Temple and Schur bounds for Mn₄ as a butterfly

Sites 1, 2 are Mn²⁺ (s = 5/2); sites 3, 4 are Mn³⁺ (s = 2). H = Σ J Sᵢ·Sⱼ over 5 bonds (model values, cm⁻¹):
J = 8 on 1–3
J = 6 on 1–4
J = 5 on 2–3
J = 4 on 1–2, 2–4
Bound E(S), the lowest energy of total spin S, and find the ground state's spin.

Bounds are rounded outwards (lower ones down, upper ones up), and the squared elements w and the terms of Schur's sum are rounded up. Errors and differences come from the printed numbers.

With S(…) summing spins, H is H₀ = 6 S₁·S(3,4) + 4 S(1,3,4)·S₂ plus V = 2 S₁·S₃ + S₂·S₃. If S(3,4) and S(1,3,4) have spins a and b, H₀ has Kambe's levels ε = −3 a(a+1) + b(b+1) + 2 S(S+1) − 43.75. Piece by piece,
  S₃·S(1,2) ≥ −2×(5 + 1) = −12
  S₁·S₃ ≥ −2×(5/2 + 1) = −7
Pairs in several pieces get their full J: 2×1 = 2 on 1–3. So V ≥ −12 − 7 = −19.

By Weyl, a sector's nth level is at least its nth ε − 19; ρ is this bound for n = 2. Its first Kambe state has ⟨H⟩ = η ≥ E, where each bond of V adds J × projection factors × the dot product of the groups it joins. V's squared elements w to other states follow from 6j symbols, and only nonzero ones are listed. Temple gives E ≥ η − Σw/(ρ − η) if η < ρ. The Schur complement gives E ≥ L if L < ρ and Σ w/(ε − 19 − L) ≤ η − L.

S = 1, 13 multiplets: (a, b) = (4, 3/2) at ε = −96, (4, 5/2) at −91, (4, 7/2) at −84, (3, 3/2) at −72, …
  η = −96 + 2×(1/2)×(−25/2) + 1×(−21/4) = −113.75, and ρ = −110.
  To (4, 5/2) at −91: w < 1.167
  To (3, 3/2) at −72: w = (5×2 − 7×1)²×27/560 < 0.434
  To (3, 5/2) at −67: w < 0.03334
  Temple: E ≥ −113.75 − 1.63434/3.75 ≥ −114.186.
  Schur: L = −114.058 works, as 1.167/4.058 + 0.434/23.058 + 0.03334/28.058 ≤ 0.2876 + 0.0189 + 0.0012 = 0.3077 ≤ 0.308.

S = 0, 5 multiplets: (a, b) = (4, 5/2) at ε = −95, (3, 5/2) at −71, (2, 5/2) at −53, (1, 5/2) at −41, …
  η = −95 + 2×(1/2)×(−10) + 1×(4/7)×(−35/4) = −110, and ρ = −90.
  To (3, 5/2) at −71: w = (2 − 1)²×20/7 < 2.858
  Temple: E ≥ −110 − 2.858/20 ≥ −110.143.
  Schur: L = −110.142 works, as 2.858/20.142 ≤ 0.1419 ≤ 0.142.

Diagonalization certifies −113.908412 ≤ E(1) ≤ −113.908411. Errors from that upper end, relative to η − E ≈ −113.75 + 113.908411 = 0.158411, with Schur and Ritz keeping the lowest Kambe states exactly:
  Weyl: ≥ −115 (689%)
  Temple: ≥ −114.186 (175%)
  1 state: ≥ −114.058 (94%), ≤ −113.75 (100%)
  2 states: ≥ −113.9158 (4.7%), ≤ −113.887 (14%)
  3 states: ≥ −113.9152 (4.3%), ≤ −113.888 (13%)
  5 states: ≥ −113.908418 (<0.01%), ≤ −113.908392 (0.012%)
Second-order perturbation theory, −113.75 − 1.167/5 − 0.434/24 − 0.03334/29 ≈ −114.003, is too low by 60% of η − E.

For other spins Weyl gives E(2) ≥ −107 from (4, 3/2), E(3) ≥ −95 from (4, 3/2), E(4) ≥ −79 from (4, 3/2), and no less for the rest. So S = 1 is lowest, by between −110.142 + 113.908411 = 3.766411 and −110 + 113.908412 = 3.908412 cm⁻¹.